Partition function of an Ising spin glass on a 3×3 grid with both diagonals

Spins σ = ±1 on sites a to i have H = −ΣJσσ′ over 20 bonds.
J = 1: ce, hi
J = −1: ad, bc, cf, de, dh, eh, ei
J = 3: bd, bf
J = −3: ab, ae, be, dg, ef, eg, fh, fi, gh
Bound ln Z at kT = 6.

Bounds are rounded outwards (lower ones down, upper ones up), and the gaps between them come from the printed numbers.

As a trial state, keep only the tree ab, bd, bf, cf, ef, eg, fh, fi. Correlations multiply along it, with t₁ = tanh(1/6) = 0.1651 and t₃ = tanh(1/2) = 0.4621, so the other bonds' J⟨σσ⟩ are: ad via b, t₃²; ae via bf, −3t₃³; bc via f, t₁t₃; be via f, 3t₃²; ce via f, t₁t₃; de via bf, t₃³; dg via bfe, −3t₃⁴; dh via bf, t₃³; eh via f, −t₃²; ei via f, −t₃²; gh via ef, 3t₃³; hi via f, t₃². Gibbs–Bogoliubov adds (2t₁t₃ + 3t₃² + 2t₃³ − 3t₃⁴)/T to 9 ln 2 + 7 ln cosh(1/2) + ln cosh(1/6), so ln Z ≥ 7.235. Retuning the tree's correlations gives 7.291, with cf moving most, to −0.36.

If a random tree contains each bond with probability ρ, then H is the mean of tree models with couplings J/ρ, and convexity bounds ln Z from above. With the three trees
ae, bc, bd, be, dg, fh, gh, hi
ab, ad, cf, de, ef, eh, fi, gh
ab, bd, bf, ce, dh, eg, ei, fi
equally likely, ln Z ≤ 9 ln 2 + (8/3) ln cosh(3/4) + 3 ln cosh(1/2) + (7/3) ln cosh(3/2) ≤ 9.284. Weighting all spanning trees by Π|J| makes ρ = |J| times the effective resistance: it runs from about 0.17 on de to about 0.65 on fi. The unrounded values give 9.104.

Any n sites can hold Σρ ≤ n − 1, and within that limit the best ρ evens out |J|/ρ. Taking the densest part each time, and then contracting it, gives the bonds among a, b, d, e, f, g, h, with Σ|J| = 34 for six tree bonds; then ei, fi, hi, with Σ|J| = 5 for one tree bond; then bc, ce, cf, with Σ|J| = 3 for one tree bond. So ln Z ≤ 9 ln 2 + 6 ln cosh(17/18) + ln cosh(5/6) + ln cosh(1/2) ≤ 9.025, whatever the signs.

Splitting Z by the relative signs of some spins merges them into one, which feels the sum of their fields. Each line bounds one branch's ln Z with its own best ρ, after any constant ΣJσσ′/T among the merged spins.
d = e: field −4a + c − 3f − 6g − 2h − i; −1/6 + 8 ln 2 + ln cosh(1) + 2 ln cosh(11/12) + 3 ln cosh(5/6) + ln cosh(1/2) ≤ 7.616
d = −e: field 2a + 6b − c + 3f + i; 1/6 + 8 ln 2 + 2 ln cosh(1) + ln cosh(5/6) + 2 ln cosh(2/3) + 2 ln cosh(1/2) ≤ 7.548
d = e = h: field −4a + c − 6f − 9g; −1/2 + 7 ln 2 + ln cosh(3/2) + ln cosh(1) + 2 ln cosh(5/6) + 2 ln cosh(1/2) ≤ 6.508
d = e = −h: field −4a + c − 3g − 2i; 1/6 + 7 ln 2 + ln cosh(2/3) + 3 ln cosh(11/18) + 2 ln cosh(1/2) ≤ 5.995
d = −e = h: field 2a + 6b − c − 3g + 2i; 1/6 + 7 ln 2 + ln cosh(1) + ln cosh(5/6) + 2 ln cosh(2/3) + 2 ln cosh(1/2) ≤ 6.421
d = −e = −h: field 2a + 6b − c + 6f + 3g; 1/6 + 7 ln 2 + 2 ln cosh(5/4) + ln cosh(5/6) + 3 ln cosh(1/2) ≤ 6.964
The table sums Z over these branches and those of further splits, giving each its own retuned tree for the lower bound. The spins are picked greedily for the upper bound, in an untimed search. Gaps are relative to ln Z − 9 ln 2, which by enumeration is 1.341.
spins merged | ln Z ≥ | ln Z ≤ | gap | time
de | 7.468 | 8.276 | 60% | 0.08 s
deh | 7.514 | 7.918 | 30% | 0.1 s
dehb | 7.563 | 7.644 | 6.0% | 0.1 s
dehbf | 7.579 | 7.580 | 0.075% | 0.03 s

Of 16 rings of 3 bonds, abe, ade, deg, deh, dgh, efh, efi and egh are frustrated; of 29 rings of 4 bonds, 14 are frustrated. Enumeration gives the levels −26 (×2), −24 (×2), −22 (×2), −20 (×12), … and ln Z = 7.579. Bethe's choice ρ = 1 gives 7.684, which the bounds already show to be too high. At other temperatures, without branching, ln Z is bounded as follows.
T | tree ≥ | exact | reweighted ≤
24 | 6.29 | 6.33 | 6.44
12 | 6.48 | 6.60 | 7.00
3 | 10.41 | 10.63 | 15.00
3/2 | 18.38 | 18.42 | 28.72